Rydberg blockade on a 12-site fragment of the simple cubic lattice, at detuning Δ = 2

Among 12 atoms, the blockaded pairs are 1–2, 1–5, 2–7, 3–4, 3–10, 4–12, 5–7, 6–9, 7–8, 8–9, 8–11, 9–10, 10–12. No such pair may be doubly excited. In units of half the Rabi frequency, H = −Σ σˣᵢ − Δk on the allowed configurations, where k counts excited atoms and Δ = 2. Bound the lowest energy E₀.

Bounds, including those on Hψ/ψ, ⟨k⟩ and the cliques' levels, are rounded outwards (lower ones down, upper ones up). Widths come from the printed bounds.

Keeping the blockade only inside the cliques {1,5}, {2,7}, {3,10}, {4,12}, {6,9}, {8,11} enlarges the space, which can only lower the energy. Each clique is then a superatom whose drive grows as √size, with lowest level −(2 + √(4 + 4×2))/2 > −2.733, so E₀ ≥ −6×2.733 = −16.398.

Off-diagonal elements are ≤ 0, so E₀ ≥ min Hψ/ψ for any ψ > 0 (Barta). The N(k) configurations with k excitations leave at most F(k) atoms free to be excited. Take ψ = 1.36ᵏ. Then Hψ/ψ (last column) is lowest for an excited set that leaves the most free:
k | N | such a set | its free atoms | F | −k/1.36 − 2k − 1.36F ≥
0 | 1 | {} | {1…12} | 12 | −16.32
1 | 12 | {6} | {1…5,7,8,10,11,12} | 10 | −16.34
2 | 53 | {2,5} | {3,4,6,8…12} | 8 | −16.36
3 | 108 | {1,7,11} | {3,4,6,9,10,12} | 6 | −16.37
4 | 106 | {1,6,7,11} | {3,4,10,12} | 4 | −16.39
5 | 48 | {1,3,7,11,12} | {6,9} | 2 | −16.4
6 | 8 | {1,3,6,7,11,12} | {} | 0 | −16.42
So this ψ gives E₀ ≥ −16.42. From above, ψ = 2ᵏ weights the rows by N×4ᵏ ≈ 1, 48, 848, 6912, 27,136, 49,152, 32,768. The unrounded weights give ⟨k⟩ ≥ 4.906, so E₀ ≤ −(2 + 2/2)⟨k⟩ ≤ −14.71.

Now let ψ be any function of k. Barta gives E₀ ≥ −16.4 if every ratio r(k) = ψ(k+1)/ψ(k) has F(k)r(k) ≤ 16.4 − 2k − k/r(k−1). Rounding each down:
  r(0) = 16.4/12 → 1.366
  r(1) = (16.4 − 2 − 1/1.366)/10 → 1.366
  r(2) = (16.4 − 4 − 2/1.366)/8 → 1.366
  r(3) = (16.4 − 6 − 3/1.366)/6 → 1.367
  r(4) = (16.4 − 8 − 4/1.367)/4 → 1.368
  r(5) = (16.4 − 10 − 5/1.368)/2 → 1.372
and finally 16.4 − 12 − 6/1.372 ≈ 0.027 ≥ 0. This is a tridiagonal eigenproblem with squared off-diagonals (k+1)F(k) = 12, 20, 24, 24, 20, 12. Rayleigh's upper bound replaces F(k) by its mean (k+1)N(k+1)/N(k), giving 12, 2²×53/12 ≈ 17.7, 3²×108/53 ≈ 18.3, 4²×106/108 ≈ 15.7, 5²×48/106 ≈ 11.3, 6²×8/48 ≈ 6.00.

Barta's and Rayleigh's bounds, each optimized separately, with parameters counted after symmetry and widths relative to the 3.0572 that driving provably gains below −12:
  ψ(k), from the two tridiagonal eigenvalues (6 parameters): [−16.3924, −14.7449], 54%
  a factor per excited atom (5 parameters): [−16.3924, −14.9756], 46%
  × a function of k (10 parameters): [−16.3320, −14.9775], 44%
  × a factor per free atom (14 parameters): [−15.1810, −15.0480], 4.4%
  × second-neighbour pair factors (18 parameters): [−15.1380, −15.0490], 2.9%
  eigenvector (all 336 configurations): [−15.0573, −15.0572]

Elsewhere ψ(k) gives [−2.70, −2.57] at Δ = −4, [−8.49, −7.27] at Δ = 0 and [−120.60, −120.29] at Δ = 20. For large Δ the ends approach −6Δ − 12/Δ and −6Δ − 6.00/Δ.